Grand potential of free fermions on a two-dimensional net with coordination 4 at T = 1/2

The infinite net has sites A, B, C and D in each cell (r₁,r₂). The bonds are A–B, A–B(1,0), A–C, A–C(0,−1), B–D, B–D(−1,0), C–D, C–D(0,−1) and their translates, where a bare letter means cell 0. Spinless fermions hop with the one-particle matrix h, whose elements are −1 on every bond, at zero chemical potential. With Boltzmann's constant 1, bound W = −T ln 2 − Ω, where Ω is the grand potential per site.

Bounds are rounded outwards (lower ones down, upper ones up), and the gaps between them come from the printed numbers.

Over h's eigenvalues ε, Ω = ⟨ε⟩/2 − T⟨ln 2cosh(ε/2T)⟩. So W is the mean of g(x) = (1/2) ln cosh(√x) over the spectrum of x = h². As a sum of T ln(1 + x/ν²) over Matsubara frequencies ν, g has derivatives of alternating sign. The largest absolute row sum of h is 4, so x ≤ 16.

Summing the squares in a row of hᵏ gives the diagonal of h²ᵏ.
At A and D, h²: 4×1² = 4; h⁴: 4² + 3² + 2² + 7×1² = 36; h⁶: 10² + 2×9² + 8² + 4² + 2×3² + 5×2² + 8×1² = 388; h⁸: 36² + 32² + 24² + 2×16² + 4×14² + 12² + 3×6² + 6×4² + 9×2² + 4×1² = 4580.
At B, h²: 4×1² = 4; h⁴: 4² + 4×2² + 4×1² = 36; h⁶: 4×9² + 4×3² + 4×2² + 8×1² = 384; h⁸: 36² + 2×24² + 2×22² + 4×14² + 2×8² + 8×4² + 10×2² + 4×1² = 4500.
At C, h²: 4×1² = 4; h⁴: 4² + 4×2² + 4×1² = 36; h⁶: 2×10² + 2×8² + 2×4² + 6×2² + 8×1² = 392; h⁸: 36² + 4×24² + 4×14² + 4×6² + 6×4² + 8×2² + 4×1² = 4660.

For k = 0, 1, …, the moments mₖ = ⟨xᵏ⟩ begin 1, 4, 36, 388, 4580, 57504, 754824, 10235992. The means of (16 − x)xᵏ begin 12, 28, 188, 1628, 15776, 165240.

A Gauss, Radau or Lobatto rule replaces the spectrum by a few weighted nodes with the same moments up to order K, fixing none, one or both ends of x's range as nodes. The others are the roots of a polynomial that is orthogonal under the weight which vanishes at those ends. The rule integrates a Hermite interpolant of g, whose remainder has one sign, so rules with a node at 0 give lower bounds and the others upper bounds.
K = 1: Lobatto gives (3/4) g(0) + (1/4) g(16), so W ≥ 0.413.
   Gauss gives g(4), so W ≤ 0.663.
K = 2: Radau gives (5/9) g(0) + (4/9) g(9), so W ≥ 0.513.
   Radau gives (36/41) g(7/3) + (5/41) g(16) ≈ 0.387 + 0.202, so W ≤ 0.589.
K = 3: Lobatto gives (23/47) g(0) + 0.4491 g(47/7) + (4/65) g(16) ≈ 0 + 0.427 + 0.102, so W ≥ 0.529.
   Gauss, from the roots of 5x² − 61x + 64, gives 0.7125 g((61 − √2441)/10) + 0.2875 g((61 + √2441)/10) ≈ 0.176 + 0.378, so W ≤ 0.554.
K = 4: Radau, from the roots of x² − 17x + 56, gives (3/7) g(0) + 0.3920 g((17 − √65)/2) + 0.1794 g((17 + √65)/2) ≈ 0 + 0.2813 + 0.2554, so W ≥ 0.5367.
   Radau, from the roots of 23x² − 223x + 160, gives 0.63793 g(0.78028) + 0.32336 g(8.9154) + (6/155) g(16) ≈ 0.1110 + 0.3711 + 0.0640, so W ≤ 0.5461.
K = 5: Lobatto, from the roots of 640x² − 8479x + 19719, gives 0.3789 g(0) + 0.349220 g(3.00907) + 0.243261 g(10.2394) + 0.028646 g(16) ≈ 0 + 0.18721 + 0.30510 + 0.04737, so W ≥ 0.5396.
   Gauss, from the roots of 384x³ − 8243x² + 42427x − 21952, gives 0.587065 g(0.5813) + 0.306339 g(7.1718) + 0.106596 g(13.713) ≈ 0.07814 + 0.30474 + 0.16046, so W ≤ 0.5434.
K = 6: Radau, from the roots of 5488x³ − 134944x² + 897695x − 1273447, gives 0.32299 g(0) + 0.33221 g(1.9394) + 0.26601 g(8.3918) + 0.078794 g(14.258) ≈ 0 + 0.1261 + 0.2935 + 0.1215, so W ≥ 0.5411.
   Radau, from the roots of 29884x³ − 542952x² + 2346361x − 1022857, gives 0.5576 g(0.4900) + 0.26857 g(5.9617) + 0.15323 g(11.717) + 0.02064 g(16) ≈ 0.06336 + 0.23581 + 0.20923 + 0.03413, so W ≤ 0.5426.

Gaps are relative to the last row's midpoint, W ≈ 0.542, and some odd K are skipped.
K | W ≥ | W ≤ | gap/W
6 | 0.5411 | 0.5426 | 0.28%
7 | 0.54154 | 0.54213 | 0.11%
8 | 0.54171 | 0.54196 | 0.046%
10 | 0.541802 | 0.541846 | 0.0081%
12 | 0.5418174 | 0.5418253 | 0.0015%
14 | 0.5418206 | 0.5418222 | 0.00030%
16 | 0.54182129 | 0.54182157 | 5.2×10⁻⁵%
These rules and 20 exact moments took 0.2 s. The high-temperature series begins 1 − 3/2 + 194/45 − 3893/252 ≈ −11.64, with growing terms. At K = 8, knowing only x ≤ 32 gives W ≤ 0.54206, and having no ceiling W ≤ 0.54213, which multiply the gap by 1.4 and 1.7.

Now reverse the hopping's sign on the bond C–D and its translates.
At A and D, h²: 4×1² = 4; h⁴: 4² + 8×1² = 24; h⁶: 2×7² + 6² + 4² + 3×2² + 10×1² = 172.
At B, h²: 4×1² = 4; h⁴: 4² + 2×2² + 4×1² = 28; h⁶: 4×7² + 4×2² + 12×1² = 224.
At C, h²: 4×1² = 4; h⁴: 4² + 4×1² = 20; h⁶: 2×6² + 2×4² + 2×2² + 8×1² = 120.
The moments become 1, 4, 24, 172, 1364, 11504, …, first differing at m₂. With the same K for both models, it takes K = 3 to prove that this lowers Ω, by W ≥ 0.598 against the old bound, W ≤ 0.554.